Bounds on the lowest ²A₂″ and ⁴E″ levels of three electrons on five charges 3/4 (trigonal bipyramid, R = 2.5 bohr)

Three electrons move in the continuum around fixed point charges: X(1) and X(2) are the poles of a trigonal bipyramid with every edge R, and X(3), X(4) and X(5) go round its equator, where R = 2.5. In atomic units Ĥ = h₁ + h₂ + h₃ + 1/r₁₂ + 1/r₁₃ + 1/r₂₃, with h = −∇²/2 − (3/4)/r_X(1) − (3/4)/r_X(2) − (3/4)/r_X(3) − (3/4)/r_X(4) − (3/4)/r_X(5). Energies omit the Coulomb energy among the centres, 9·(9/16)/2.5 + (9/16)/4.082 ≈ 2.163. The point group is D3h, with X(1) at (0, 0, 2.04) and X(3) at (1.44, 0, 0) and the others placed by symmetry. In each of the sectors ²A₂″ (transforming like z) and ⁴E″ (transforming like xz), the levels are E₀ ≤ E₁ ≤ …, with each multiplet counted once. Enclose E₀.

Bounds are rounded outwards (lower ones and ρ down, upper ones up). Percentage gaps come from the printed numbers.

The simplest bound unites the centres. With the hydrogen-like g_A = −∇²/2 − 3.75/r_A, h = (1/5)g_X(1) + (1/5)g_X(2) + (1/5)g_X(3) + (1/5)g_X(4) + (1/5)g_X(5), so dropping the repulsion and filling each g's shells gives at least −15.8203125 for doublets (1s² 2s) and −10.546875 for quartets (1s 2s 2p). The states of h below −0.33 are counted by the eigenvalues above 1 of its Birman–Schwinger kernel. Expanding that in 1425 Sturmians, with a bound on the rest, shows that eigenvalue number 30 is at most 0.961, so there are only 29: 6×a₁′ + 4×a₂″ + 6×e′ + 3×e″ + a₂′. Gaussian orbitals |i⟩ approximate those, and 2×a₁′ + e″ + e′ more allow for correlation. Bounds on their residuals prove h ≥ Σ eᵢ|i⟩⟨i| − 0.33(1 − P), where P projects on all 35. These are the main ones used below, with their radius about the centre of charge, their mean inverse distance from each kind of centre (which shows where they sit) and their e:

orbital | √⟨r²⟩ | ⟨1/r_X(1)⟩ | ⟨1/r_X(3)⟩ | e
1a₁′ | 1.73 | 0.49 | 0.61 | −1.6943
1a₂″ | 2.39 | 0.63 | 0.42 | −1.2568
1e′ | 2.26 | 0.38 | 0.58 | −1.1813
2a₁′ | 2.89 | 0.56 | 0.40 | −0.9271
1e″ | 3.5 | 0.34 | 0.33 | −0.7060
2e′ | 3.5 | 0.29 | 0.37 | −0.6995
2a₂″ | 4.8 | 0.29 | 0.25 | −0.6014
3e′ | 4.8 | 0.24 | 0.28 | −0.5881
3a₂″ | 4.5 | 0.30 | 0.26 | −0.4767

Without repulsion a configuration has its bare energy, the sum of its e. Bazley's projection restores part of the repulsion: by Cauchy–Schwarz, 1/r₁₂ is at least the operator that is (Q r₁₂ Q)⁻¹ on a set Q of orbital pairs and 0 elsewhere. One use of it is to split Ĥ into pairs, as half the sum of hᵢ + hⱼ + 2/rᵢⱼ. Each term is then above −2.300 (³A₂″) as a triplet and −2.491 (¹A₁′) as a singlet. That gives (3/4)(−2.300 − 2.491) ≥ −3.594 for doublets, which have on average 3/2 pairs of each kind, and (3/2)(−2.300) ≥ −3.450 for quartets, whose three pairs are all triplets. With the three projected repulsions kept together, a state with an electron outside P is only known to lie above the other two electrons' bound plus that electron's −0.33. That is a ceiling on the bounds, at −2.903 − 0.33 = −3.233 for doublets and −2.613 − 0.33 = −2.943 for quartets. With all pairs in Q, the sectors with the lowest bounds are:

sector | lowest configuration | bare | configurations | E₀ ≥
²A₂″ | (1a₁′)² 1a₂″ | −1.6943 − 1.6943 − 1.2568 = −4.6454 | 1260 | −3.447
²E′ | (1a₁′)² 1e′ | −1.6943 − 1.6943 − 1.1813 = −4.5699 | 2455 | −3.353
²A₁′ | (1a₁′)² 2a₁′ | −1.6943 − 1.6943 − 0.9271 = −4.3157 | 1337 | ceiling
²E″ | 1a₁′ 1a₂″ 1e′ | −1.6943 − 1.2568 − 1.1813 = −4.1324 | 2308 | ceiling
²A₂′ | 1a₁′ (1e′)² | −1.6943 − 1.1813 − 1.1813 = −4.0569 | 1113 | ceiling
⁴E″ | 1a₁′ 1a₂″ 1e′ | −1.6943 − 1.2568 − 1.1813 = −4.1324 | 1084 | −3.123
⁴A₂′ | 1a₁′ (1e′)² | −1.6943 − 1.1813 − 1.1813 = −4.0569 | 554 | −3.033
⁴A₂″ | 1a₁′ 1a₂″ 2a₁′ | −1.6943 − 1.2568 − 0.9271 = −3.8782 | 564 | −2.963
⁴E′ | 1a₁′ 1e′ 2a₁′ | −1.6943 − 1.1813 − 0.9271 = −3.8027 | 1094 | ceiling
⁴A₁″ | 1a₂″ (1e′)² | −1.2568 − 1.1813 − 1.1813 = −3.6194 | 524 | ceiling

The next bare energies in ²A₂″ are (1a₁′)² 2a₂″ at −3.9900, 1a₁′ 1a₂″ 2a₁′ at −3.8782 and (1a₁′)² 3a₂″ at −3.8653. The next bare energies in ⁴E″ are 1a₁′ 1a₂″ 2e′ at −3.6506, 1a₁′ 1e′ 1e″ at −3.5816 and 1a₁′ 1a₂″ 3e′ at −3.5392. With Q limited to pairs of the lowest orbitals (24 s in all), the ceiling and the first two levels' bounds are:

orbitals | ²A₂″ ceiling | E₀ ≥ | E₁ ≥ | ⁴E″ ceiling | E₀ ≥ | E₁ ≥
2 | −3.269 | −3.620 | −3.582 | −3.206 | −3.814 | −3.582
4 | −3.258 | −3.560 | −3.529 | −2.963 | −3.332 | −3.328
5 | −3.254 | −3.525 | −3.476 | −2.955 | −3.325 | −3.247
8 | −3.246 | −3.518 | −3.466 | −2.951 | −3.321 | −3.209
13 | −3.243 | −3.462 | −3.390 | −2.948 | −3.135 | −3.067
18 | −3.241 | −3.459 | −3.269 | −2.947 | −3.133 | −3.021
29 | −3.240 | −3.456 | ceiling | −2.945 | −3.130 | ceiling
31 | −3.234 | −3.451 | ceiling | −2.944 | −3.128 | ceiling
35 | −3.233 | −3.447 | ceiling | −2.943 | −3.123 | ceiling

For a normalized ψ of K symmetrized correlated Gaussians, λ = ⟨Ĥ⟩ is an upper bound and r = (Ĥ − λ)ψ is the residual. If λ < ρ ≤ E₁, then (Ĥ − E₀)(Ĥ − ρ) ≥ 0, which gives Temple's E₀ ≥ λ − ‖r‖²/(ρ − λ). Even with half its kinetic energy, h is certified to stay above −2. So with T the electrons' kinetic energy and any s > 0, Ĥ + c ≥ (T + s)/2 for c = 6 + s/2. Dividing the product by Ĥ + c discounts the residual's short wavelengths, and gives the weighted bound E₀ ≥ λ − μ(ρ + c)/(ρ − λ) for a certified μ ≥ 2⟨r|(T + s)⁻¹|r⟩. Both norms are rounded up far enough to cover the rounding of λ.

²A₂″ has ρ = −3.233, s = 1 and c = 6.5:

K | λ | ‖r‖² | μ | Temple's bound | weighted bound | seconds
1 | −3.296 | 0.583 | 0.180 | −12.55 | −12.631 | 0.1
2 | −3.361 | 0.544 | 0.109 | −7.62 | −6.144 | 0.3
4 | −3.394 | 0.407 | 0.0459 | −5.93 | −4.326 | 0.8
8 | −3.409 | 0.261 | 0.0191 | −4.90 | −3.764 | 2.5
16 | −3.415 | 0.175 | 0.00823 | −4.377 | −3.563 | 8.3
32 | −3.4185 | 0.0975 | 0.00231 | −3.945 | −3.4592 | 29
64 | −3.4192 | 0.0552 | 0.000782 | −3.716 | −3.4330 | 100

In the last row ρ − λ = 0.1862, so the weighted bound subtracts 0.000782·3.267/0.1862 ≤ 0.0138.

⁴E″ has ρ = −2.943, s = 1 and c = 6.5:

K | λ | ‖r‖² | μ | Temple's bound | weighted bound | seconds
1 | −3.000 | 0.456 | 0.140 | −11.00 | −11.737 | 0.1
2 | −3.043 | 0.439 | 0.0960 | −7.44 | −6.458 | 0.4
4 | −3.086 | 0.343 | 0.0371 | −5.49 | −4.009 | 1.0
8 | −3.098 | 0.230 | 0.0187 | −4.59 | −3.528 | 2.4
16 | −3.104 | 0.145 | 0.00652 | −4.005 | −3.249 | 8.9
32 | −3.1071 | 0.0921 | 0.00234 | −3.669 | −3.1579 | 32
64 | −3.1079 | 0.0550 | 0.000775 | −3.442 | −3.1247 | 110

In the last row ρ − λ = 0.1649, so the weighted bound subtracts 0.000775·3.557/0.1649 ≤ 0.0168.

Here are the lower bounds together. In brackets is each one's gap to the best upper bound, relative to the ionization energy (the ion's ground energy, from a separate trial function, less this level's upper bound: −2.888 + 3.419 = 0.531 for ²A₂″) and the mean electron repulsion (0.939 for ⁴E″).

method | ²A₂″ | ⁴E″
united centres | −15.821 (2336%) | −10.547 (792%)
bare | −4.6454 (231%) | −4.1324 (109%)
pairs | −3.594 (33%) | −3.450 (36%)
Bazley, 35 orbitals | −3.447 (5.2%) | −3.123 (1.6%)
Temple | −3.716 (56%) | −3.442 (36%)
weighted | −3.4330 (2.6%) | −3.1247 (1.8%)
E₀ ∈ | [−3.4330, −3.4192] | [−3.123, −3.1079]

⁴E″ − ²A₂″ is in [0.2962, 0.3251], and the first row whose bound on ⁴E″ proves that order is "Bazley, 35 orbitals". Adding at most 2.163 for the centres puts ²A₂″ below −1.256, at least 0.412 below separated centres with one 1s electron on a charge 3/4, one 1s electron on another charge 3/4 and one 1s electron on another charge 3/4 (−9/32 − 9/32 − 9/32 = −0.84375), which is not the only way to break up. Adding at most 2.163 for the centres puts ⁴E″ below −0.944, at least 0.100 below separated centres with one 1s electron on a charge 3/4, one 1s electron on another charge 3/4 and one 1s electron on another charge 3/4. The lowest doublet is ²A₂″, as the same methods give ²E′ ≥ −3.353 and at least −3.233 in every other sector. The lowest quartet is ⁴E″, as the same methods give ⁴A₂′ ≥ −3.033, ⁴A₂″ ≥ −2.963 and at least −2.943 in every other sector. The last trial functions have these means, which are not bounds (Σ runs over the electrons or their pairs, and equivalent centres are averaged):

state | kinetic energy | r₁₂ | Σ1/rᵢⱼ | Σ1/r_X(1) | Σ1/r_X(3)
²A₂″ | 1.159 | 3.32 | 1.085 | 1.523 | 1.502
⁴E″ | 1.363 | 3.62 | 0.939 | 1.424 | 1.455